Lehmann's bounds on three ¹Σ⁺ levels of LiH₂³⁺ (line with spacings R and 5R/4, R = 1.25 bohr)

Two electrons move in the continuum around fixed nuclei: H(1), Li and H(2) lie on a line in that order, with spacings R and 5R/4, where R = 1.25. In atomic units Ĥ = h₁ + h₂ + 1/r₁₂, with h = −∇²/2 − 1/r_H(1) − 3/r_Li − 1/r_H(2). Energies omit the nuclear repulsion, 3/1.25 + 3/1.5625 + 1/2.8125 ≈ 4.676. The point group is C∞v, of whose rotations about the z axis only multiples of 45° are used to sort the states. In the sector ¹Σ⁺ (totally symmetric), the levels are E₀ ≤ E₁ ≤ …, with each multiplet counted once. Enclose the lowest few together.

Energy bounds are rounded outwards (lower ones and ρ down, upper ones up), and certified gaps are rounded up. Heights above E₀ and their percentages come from the printed bounds.

The states of h below −0.63 are counted by the eigenvalues above 1 of its Birman–Schwinger kernel. Expanding that in 1950 Sturmians, with a bound on the rest, shows that eigenvalue number 31 is at most 0.939, so there are only 30: 10×σ + 6×π + 3×δ + φ. Gaussian orbitals |i⟩ approximate those, and 5×σ + 3×π + δ more allow for correlation. Bounds on their residuals prove h ≥ Σ eᵢ|i⟩⟨i| − 0.63(1 − P), where P projects on all 43. These are the main ones used below, with their radius about the centre of charge, their mean inverse distance from each kind of centre (which shows where they sit) and their e:

orbital | √⟨r²⟩ | ⟨1/r_H(1)⟩ | ⟨1/r_Li⟩ | ⟨1/r_H(2)⟩ | e
1σ | 0.583 | 0.81 | 3.00 | 0.64 | −5.946
2σ | 1.46 | 1.08 | 0.88 | 0.79 | −2.787
3σ | 1.73 | 0.76 | 0.93 | 0.87 | −2.417
4σ | 2.1 | 0.58 | 0.59 | 0.65 | −1.558
5σ | 3.0 | 0.47 | 0.49 | 0.44 | −1.269
6σ | 3.5 | 0.39 | 0.47 | 0.36 | −1.140
7σ | 3.4 | 0.41 | 0.37 | 0.43 | −0.870

Without repulsion a configuration has its bare energy, the sum of its e. A state with an electron outside P is only known to lie above −5.946 − 0.63 = −6.576, a ceiling on every bound from these orbitals. Bazley's projection restores part of the repulsion: by Cauchy–Schwarz, 1/r₁₂ is at least the operator that is (Q r₁₂ Q)⁻¹ on a set Q of configurations and 0 elsewhere, so that replacement lowers every level.

Alone in Q, a configuration is lifted by 1/⟨r₁₂⟩, which is less than its true ⟨1/r₁₂⟩, while the others stay at their bare energies. The lowest few are:

sector | configuration | bare | ⟨r₁₂⟩ | bare + 1/⟨r₁₂⟩ | ⟨1/r₁₂⟩
¹Σ⁺ | (1σ)² | −5.946 − 5.946 = −11.892 | 0.7302 | −10.52 | 1.87
¹Σ⁺ | 1σ 2σ | −5.946 − 2.787 = −8.733 | 1.382 | −8.01 | 0.925
¹Σ⁺ | 1σ 3σ | −5.946 − 2.417 = −8.363 | 1.689 | −7.77 | 0.849
¹Σ⁺ | 1σ 4σ | −5.946 − 1.558 = −7.504 | 2.086 | −7.02 | 0.584
¹Σ⁺ | 1σ 5σ | −5.946 − 1.269 = −7.215 | 2.822 | −6.86 | 0.502
¹Σ⁺ | 1σ 6σ | −5.946 − 1.140 = −7.086 | 3.312 | −6.78 | 0.433
¹Σ⁺ | 1σ 7σ | −5.946 − 0.870 = −6.816 | 3.198 | −6.50 | 0.376

That projection supplies a ρ ≤ Eₙ. Take the lowest n Ritz functions ψ of K correlated Gaussians, with upper bounds λ and residuals r = (Ĥ − λ)ψ. If their matrix of (Ĥ − x)(Ĥ − ρ) has k negative eigenvalues, then at least k levels lie between x and ρ, so Eₙ₋ₖ > x. That is Lehmann's bound. Even with half its kinetic energy, h is certified to stay above −11. So with T the electrons' kinetic energy and any s > 0, Ĥ + c ≥ (T + s)/2 for c = 22 + s/2. Dividing the product by Ĥ + c gives a weighted bound, in which (ρ + c)μ takes the place of ‖r‖² when x is near λ, for a certified μ ≥ 2⟨r|(T + s)⁻¹|r⟩. For comparison, "one by one" estimates the gap from applying that to single functions from the top down, each taking as its ρ the better of the result for the level above and Bazley's bound on it.

¹Σ⁺ has 15·16/2 (σ⊗σ) + 9·10/2 (π⊗π) + 4·5/2 (δ⊗δ) + 1·2/2 (φ⊗φ) = 176 configurations. With Q made from the lowest orbitals:

orbitals | size of Q | E₀ ≥ | E₁ ≥ | E₂ ≥ | E₃ ≥
1 | 1 | −10.523 | −8.733 | −8.363 | −7.504
2 | 3 | −10.518 | −8.363 | −8.009 | −7.504
3 | 6 | −10.470 | −8.009 | −7.717 | −7.504
5 | 7 | −10.465 | −8.009 | −7.714 | −7.504
8 | 13 | −10.462 | −8.002 | −7.713 | −7.215
12 | 25 | −10.448 | −7.979 | −7.691 | −7.017
18 | 47 | −10.444 | −7.977 | −7.690 | −7.006
30 | 83 | −10.438 | −7.970 | −7.683 | −7.006
36 | 121 | −10.425 | −7.951 | −7.680 | −6.991
43 | 176 | −10.296 | −7.922 | −7.611 | −6.984

Take n = 3, ρ = −6.984, s = 5 and c = 24.5. In brackets is each Ritz value's gap to its weighted lower bound, with both rounded outwards:

K | λ₀ | λ₁ | λ₂ | seconds
12 | −10.111 (1.304) | −7.822 (2.772) | −7.475 (2.475) | 0.6
24 | −10.160 (0.144) | −7.878 (0.948) | −7.546 (1.121) | 1.3
48 | −10.170 (0.023) | −7.896 (0.155) | −7.566 (0.261) | 3.4
96 | −10.1715 (0.0033) | −7.899 (0.019) | −7.570 (0.034) | 9.1
192 | −10.17172 (0.00031) | −7.8996 (0.0021) | −7.5705 (0.0036) | 31
384 | −10.171737 (0.000042) | −7.89964 (0.00025) | −7.57056 (0.00044) | 120

At K = 384, the certified gaps compare with the estimates from the matrix's diagonal alone:

level | ‖r‖²/(ρ − λ) | unweighted gap | μ(ρ + c)/(ρ − λ) | weighted gap | one by one
E₀ | 0.516/3.187737 ≈ 0.16 | 0.17 | 7.33×10⁻⁶·17.516/3.187737 ≈ 4.0×10⁻⁵ | 0.000042 | 5.4×10⁻⁵
E₁ | 0.467/0.91564 ≈ 0.51 | 0.63 | 1.27×10⁻⁵·17.516/0.91564 ≈ 0.00024 | 0.00025 | 0.00065
E₂ | 0.504/0.58656 ≈ 0.86 | 0.75 | 1.45×10⁻⁵·17.516/0.58656 ≈ 0.00043 | 0.00044 | 0.00043

level | leading configurations (uncertified) | best enclosure | height above E₀
E₀ | (1σ)² 96% | [−10.171779, −10.171737] | —
E₁ | 1σ 2σ 93% | [−7.89989, −7.89964] | [2.271847, 2.272139] (±0.0064%)
E₂ | 1σ 3σ 89%, 1σ 6σ 5% | [−7.57100, −7.57056] | [2.600737, 2.601219] (±0.0093%)